Raising a 2-RDM bound without knowing the answer: one C=N bond and two lone pairs of the molecule C=NC=NO with its N2–C3–N4–O dihedral at 0°

The molecule C₂H₄N₂O (SMILES C=NC=NO, with its heavy atoms numbered from the left), turned about its C3–N4 bond so that the dihedral N2–C3–N4–O is 0° (from 10°). Bond lengths in Å: C3–N4 1.27. We keep 8 electrons in 6 localized RHF/6-31G orbitals, and freeze the other 30. Filled in the mean field: 1 = σ(C3–N4), 2 = sp(N4), 3 = sp(N2), 4 = π(C3–N4). Empty: 5 = π*(C3–N4), 6 = σ*(C3–N4).

H = Σ h_pq E_pq + ½ Σ (pq|rs)(E_pq E_rs − δ_qr E_ps), where E_pq = a_p†a_q + b_p†b_q, and a and b annihilate up and down electrons. Our bounds are for this finite model, defined by these rounded integrals, with h_pq = h_qp, (pq|rs) = (qp|rs) = (rs|pq) and all others zero. Repulsion integrals under 8 were replaced by their mean field. All energies are in millihartree.
h11 = −4545, h22 = −3708, h33 = −2650, h44 = −3503, h55 = −3113, h66 = −3066, h12 = −129, h13 = 22, h16 = 316, h23 = −10, h24 = 4, h26 = 103, h34 = −17, h35 = −157, h36 = 57, h45 = 324, h56 = 9
(11|11) = 829, (11|22) = 519, (11|33) = 266, (11|44) = 570, (11|55) = 545, (11|66) = 731, (22|22) = 780, (22|33) = 192, (22|44) = 495, (22|55) = 459, (22|66) = 514, (33|33) = 712, (33|44) = 251, (33|55) = 308, (33|66) = 282, (44|44) = 510, (44|55) = 494, (44|66) = 542, (55|55) = 515, (55|66) = 545, (66|66) = 701
(12|12) = 24, (14|14) = 70, (15|15) = 27, (16|16) = 163, (24|24) = 44, (25|25) = 41, (26|26) = 32, (35|35) = 35, (45|45) = 150, (46|46) = 30, (56|56) = 42
(11|12) = −12, (11|16) = −57, (11|26) = −45, (11|35) = 52, (11|36) = −17, (11|45) = −42, (22|12) = 35, (22|16) = −125, (22|26) = 24, (22|34) = −29, (22|35) = 49, (22|36) = −12, (22|45) = −166, (33|12) = −12, (33|16) = 34, (33|26) = −16, (33|35) = −101, (33|36) = 23, (33|45) = 52, (44|16) = −43, (44|26) = −20, (44|35) = 47, (44|36) = −11, (44|45) = −53, (55|26) = −23, (55|35) = 38, (55|36) = −8, (66|12) = −11, (66|16) = −36, (66|26) = −35, (66|35) = 49, (66|36) = −15, (66|45) = −24
(12|16) = −23, (12|26) = −10, (12|45) = −23, (14|24) = 24, (14|25) = −30, (14|36) = 8, (14|56) = 49, (15|24) = −17, (15|25) = 11, (15|46) = 28, (16|26) = −18, (16|34) = 22, (16|45) = 120, (23|24) = −8, (23|25) = 8, (24|25) = −41, (24|46) = −13, (24|56) = 12, (25|56) = −19, (26|45) = −20, (34|45) = 29, (35|45) = −8

We want a good lower bound on the energy E of the lowest singlet, and will compare with a trial state only at the end. The variational 2-RDM (two-electron reduced density matrix) lower bound, or bootstrap, is a semidefinite program. Its unknowns are the one- and two-body moments (expectation values), and it minimizes ⟨H⟩ under conditions that the true state meets. The moments that it finds, the minimizer, need not be those of any state. They can be taken real, and averaged over spin rotations. We start with the sum rules ⟨N⟩ = 8, ⟨E_pq N⟩ = 8⟨E_pq⟩ and ⟨S²⟩ = 0, and with ⟨O†O⟩ ≥ 0 for every O that removes two electrons (the P condition), adds two (Q) or moves one (G). At each step we try further conditions, going on to larger ones, up to a limit, if none gains much. We shortlist them by their results, and from that list keep the cheapest that gains at least three quarters as much as the best.

For orbital 1, say, α1 = a1†a1, β1 = b1†b1, α1′ = 1 − α1, n1 = E11, m1 = 2 − n1, S1 is its spin, and z1, s1 and d1 project on zero, single and double occupation. Numbers are computed in floating point unless they are called proved. Proved bounds are rounded outwards. Unproved energies and gains can be off by 1 in their last digit, as we round them so that they add up. Working uses the printed numbers, an expectation value given without working uses the unrounded moments, and a 0 may be a small number rounded.

Step 1. P, Q and G give −17145.203. We show a few of the moments, rounded, in units of 10⁻⁵.
moment | meaning | minimizer
n5 | electrons in π*(C3–N4) | 7368
m4 | holes in π(C3–N4) | 6997
n6 | electrons in σ*(C3–N4) | 1745
m4n5 | holes in π(C3–N4) times electrons in π*(C3–N4) | 13085
m1n6 | holes in σ(C3–N4) times electrons in σ*(C3–N4) | 2352
n5n6 | electrons in π*(C3–N4) times electrons in σ*(C3–N4) | 1397
S4·S5 | spin correlation of π(C3–N4) and π*(C3–N4) | −499
S1·S6 | spin correlation of σ(C3–N4) and σ*(C3–N4) | −477
S5·S6 | spin correlation of π*(C3–N4) and σ*(C3–N4) | −427
E54² | a pair from π(C3–N4) to π*(C3–N4) | −33220
E61E54 | electrons from σ(C3–N4) to σ*(C3–N4) and from π(C3–N4) to π*(C3–N4) | −16692
E61² | a pair from σ(C3–N4) to σ*(C3–N4) | −11510

Erdahl's T1 condition is ⟨O†O + OO†⟩ ≥ 0 for any sum O of products of three annihilators. The three-body terms cancel. T2 is like T1, but for products of a creator followed by two annihilators. The negative eigenvalues of the whole T1 matrix, over spin orbitals, add up to −1239 in those units, with most weight on products of the orbitals 456 (18%), 156 (15%), 145 (15%) and 146 (10%). Those of T2 add up to −10739, led by 5†45 (5%), 4†45 (5%), 5†56 (4%) and 5†15 (4%).

To find the numbered tests, we scan thousands of simple inequalities at the minimizer, and pick a few that it breaks, favouring short ones with a large estimated gain.

(1) The spin of π*(C3–N4) can couple to σ(C3–N4) only while that holds one electron, and S1·S5 is −¾ in a singlet and ¼ in a triplet. So S1·S5 ≤ ¼ s1.
⟨¼ s1 − S1·S5⟩ = ¼(832) − 284 = −76, which is impossible.

(2) X = n6 − m1, the electrons in σ(C3–N4) and σ*(C3–N4) less 2, takes integer values, so X² ≥ X.
⟨X⟩ = ⟨n6 − m1⟩ = 1745 − 1547 = 198
⟨X²⟩ = ⟨m1 + n6 + 2 z1 + 2 d6 − 2 m1n6⟩ = 1547 + 1745 + 2(357) + 2(426) − 2(2352) = 154
⟨½X(X − 1)⟩ = ½(154) − ½(198) = −22, which is impossible.

T2′ extends T2 by letting each of its two squares add its own single annihilators, on any of the same orbitals, to O. Braces limit O to some orbitals. Three sets in braces give the orbitals for each of O's three factors. Doublet or quartet limits O to that spin. We can ask that a few orbitals have a positive reduced density matrix, with only the electron numbers and spins that the other orbitals can complete. Its higher moments are new unknowns, shared with any other condition on those orbitals.
A condition's cost is its number of Lagrange multipliers: one for an equation or inequality, and r(r + 1)/2 for each spin block with r rows, which makes 2034 for P, Q and G. Its least eigenvalue is that of its matrix at the current minimizer, in the moments' units, with a row for each distinct product of operators. Its gain is the rise in the bound when we add it and solve again. A density matrix has a row for each allowed state. Higher moments are chosen to make the least eigenvalue as large as possible, even where kept conditions share them.
To search for good orbitals for a type of condition, we estimate the gains of many choices, solve with up to three of the most promising, and list the best. Other candidates may just take the orbitals of a numbered test. In all we solve with 37 conditions, and list 12. From a long list like this one we also drop some at random, but never the best of all.
condition | cost | least eigenvalue | gain
(1) alone | 1 | – | 0.045
density matrix of {1,6} | 15 | −2.8 | 0.022
(2) for every choice of orbitals | 15 | – | 0.022
(1) for every choice of orbitals | 30 | – | 0.046
doublet T1 on {6}{1,2}{1,2,5} | 36 | −73 | 0.041
T1 on {1,2,6} | 37 | −26 | 0.051
T1 on {1,2,5,6} | 220 | −78 | 0.128
T2′ on {1,4}†{5,6}{1,5,6} | 321 | −43 | 0.108
density matrix of {1,2,5,6} | 507 | −7.5 | 0.568
doublet T1 on {1,5,6}{1,2,4,6}{2,4,5,6} | 741 | −158 | 0.500
quartet T2 on {1,2,5,6}†{1,4,5,6}{2,4,5,6} | 820 | −166 | 0.723
T1 on {1,2,4,5,6} | 875 | −158 | 0.502
We keep the density matrix of {1,2,5,6}, and the bound rises to −17144.635.

Step 2. The unit is now 10⁻⁴. From here on we mostly pick moments that have changed a lot, or that a test below depends on.
moment | meaning | last minimizer | minimizer
m4 | holes in π(C3–N4) | 700 | 686
S1·S5 | spin correlation of σ(C3–N4) and π*(C3–N4) | 28 | 19
S5·S6 | spin correlation of π*(C3–N4) and σ*(C3–N4) | −43 | −32
E64² | a pair from π(C3–N4) to σ*(C3–N4) | −253 | −355
E64E15 | electrons from π(C3–N4) to σ*(C3–N4) and from π*(C3–N4) to σ(C3–N4) | −1 | −13

The negative eigenvalues of T1 add up to −85, led by 456 (17%), 156 (13%), 145 (9%) and 146 (8%). Those of T2 add up to −580, led by 4†45 (6%), 5†46 (6%), 4†15 (6%) and 5†45 (6%).

(3) This tests the amplitude for moving two electrons from π(C3–N4) and π*(C3–N4) to σ(C3–N4) and σ*(C3–N4) with the T2 operators u = b1†a4a5, v = b5†a5a6 and w = b5†a4a6, writing (u,v) for ⟨u†v + vu†⟩.
(u,u) = ⟨β1′α4α5 + β1α4′α5′⟩ = ⟨½ m4 − ¼ m1m4 + ¼ m1n5 − ¼ m4n5 + ⅓ S1·S4 + ⅓ S1·S5 + ⅓ S4·S5⟩ = ½(686) − ¼(103) + ¼(110) − ¼(1272) + ⅓(−32) + ⅓(19) + ⅓(−56) = 3.75
(v,v) = ⟨α5β5′α6 + α5′β5α6′⟩ = ⟨½ n5 − d5 + ⅔ S5·S6⟩ = ½(722) − 315 + ⅔(−32) ≈ 24.7
(w,w) = ⟨α4β5′α6 + α4′β5α6′⟩ = ⟨½ n6 + ¼ m4n5 − ¼ m4n6 − ¼ n5n6 + ⅓ S4·S5 + ⅓ S4·S6 + ⅓ S5·S6⟩ = ½(173) + ¼(1272) − ¼(122) − ¼(117) + ⅓(−56) + ⅓(21) + ⅓(−32) ≈ 322
(u,v) = ⟨a6†b1†b5a4⟩ = ⟨⅙ E14E65 + ⅓ E64E15⟩ = ⅙(−47) + ⅓(−13) ≈ −12.2
(u,w) = ⟨−a5†b5†b1a6⟩ = ⟨−½ E51E56⟩ = −½(5) = −2.5
(v,w) = ⟨−a5†a4β5 + a5†a4α6⟩ = ⟨−½ E54n5 + ⅙ E54n6 − ⅙ E64E56⟩ = −½(−105) + ⅙(−11) − ⅙(19) = 47.5
For O = 13u + 7v − w, (O,O) = 169(3.75) + 49(24.7) + 322 + 182(−12.2) − 26(−2.5) − 14(47.5) ≈ −654, which is impossible.

We solve with 14 conditions, and list 8.
condition | cost | least eigenvalue | gain
(3) alone | 1 | – | 0.033
density matrix of {4,5,6} | 91 | −0.20 | 0.074
T1 on {1,4,5,6} | 220 | −6.2 | 0.105
quartet T2 on {1,4,5,6} | 300 | −8.9 | 0.171
doublet T1 on {1,2,6}{1,4,5,6}{2,4,5,6} | 741 | −10 | 0.290
T1 on {1,2,6}{1,4,5,6}{2,4,5,6} | 796 | −10 | 0.290
T2′ on {1,4,5,6}†{4,5,6}{1,4,5,6} | 2646 | −14 | 0.227
all of T1 | 2695 | −12 | 0.492
We keep all of T1, and the bound rises to −17144.143.

Step 3.
moment | meaning | last minimizer | minimizer
m4 | holes in π(C3–N4) | 686 | 670
z4 | π(C3–N4) empty | 292 | 279
m4n5 | holes in π(C3–N4) times electrons in π*(C3–N4) | 1272 | 1231
E61E45 | electrons from σ(C3–N4) to σ*(C3–N4) and from π*(C3–N4) to π(C3–N4) | 381 | 373
E61E54 | electrons from σ(C3–N4) to σ*(C3–N4) and from π(C3–N4) to π*(C3–N4) | −1672 | −1687

The whole T1 matrix has hardly any negative part. The negative eigenvalues of T2 add up to −134, led by 4†45 (8%), 5†45 (6%), 4†15 (4%) and 4†36 (4%).

We solve with 8 conditions, and list 4.
condition | cost | least eigenvalue | gain
quartet T2 on {1,4,5,6} | 300 | −0.14 | 0.002
T1 on {1,2,3,4,5} | 875 | 1.8 | 0.000
density matrices of {1,2,4,5} and {1,4,5,6} | 1014 | −0.17 | 0.367
quartet T2 | 4095 | −1.4 | 0.126
The last addition has cut the gain of quartet T2 on {1,4,5,6} from 0.171 to 0.002. We keep the density matrices of {1,2,4,5} and {1,4,5,6}, and the bound rises to −17143.776.

Step 4.
moment | meaning | last minimizer | minimizer
n5 | electrons in π*(C3–N4) | 706 | 700
n6 | electrons in σ*(C3–N4) | 169 | 165
S1·S6 | spin correlation of σ(C3–N4) and σ*(C3–N4) | −52 | −49
E51² | a pair from σ(C3–N4) to π*(C3–N4) | −190 | −203
E61E45 | electrons from σ(C3–N4) to σ*(C3–N4) and from π*(C3–N4) to π(C3–N4) | 373 | 359

The negative eigenvalues of T2 add up to −38, led by 4†16 (5%), 2†24 (4%), 2†36 (4%) and 3†36 (4%).

A triangle inequality says that the probabilities of an occupation pattern on three spin orbitals and of its opposite have a nonnegative sum.
We solve with 6 conditions, and list 5.
condition | cost | least eigenvalue | gain
density matrices of {1,2,3}, {1,3,4}, {1,3,5} and {1,3,6} | 364 | 0 | 0.000
all triangle inequalities | 440 | 0.40 | 0.000
density matrix of {3,4,5,6} | 507 | −0.03 | 0.015
quartet T2 | 4095 | −0.75 | 0.047
all of T2 | 27531 | −1.8 | 0.174
We keep all of T2, and the bound rises to −17143.602.

We stop here, as the conditions have grown too costly.

How much is still missing? The bound has risen by 1.601, while the sum of T2's negative eigenvalues, in units of 10⁻⁴, has gone from −1074 to 0. But that sum can't see what T2 itself misses, so a small one doesn't mean a small gap. To know, we need an upper bound.
A configuration lists the number of electrons in each orbital. The upper bound comes from a trial state, here the lowest singlet eigenvector, at −17143.594. Its main configurations, with their weights rounded down, are 222200 95.6%, 222020 2.7%, 122111 0.83%, 022202 0.27%, 222110 0.11%, 221120 0.09%. So the gap was 1.609 and is now 0.008, with over 99% of it closed.

These four additions cost 31747. Leaving out each addition in turn would lose 0.004, 0.000, 0.022 and 0.174. So all of T1 could now be dropped. For comparison, P, Q and G would leave 0.781 with all of T1 at a cost of 2695, or 0.030 with all of T2′ at a cost of 30201.

For the conditions that we kept, the Lagrange multipliers write H as a constant plus terms with nonnegative expectation values (a sum-of-squares certificate, too long to print). Rounding them and the trial state, checking in exact arithmetic and rounding the result outwards proves −17143.602 ≤ E ≤ −17143.593.
Evaluating the certificate in the trial state shows where the remaining gap is, rounded so as to add up: 0.002 in the density matrix of {1,2,5,6}, 0.001 in the density matrices of {1,2,4,5} and {1,4,5,6} and 0.005 in all of T2. The other conditions have under 0.001 each.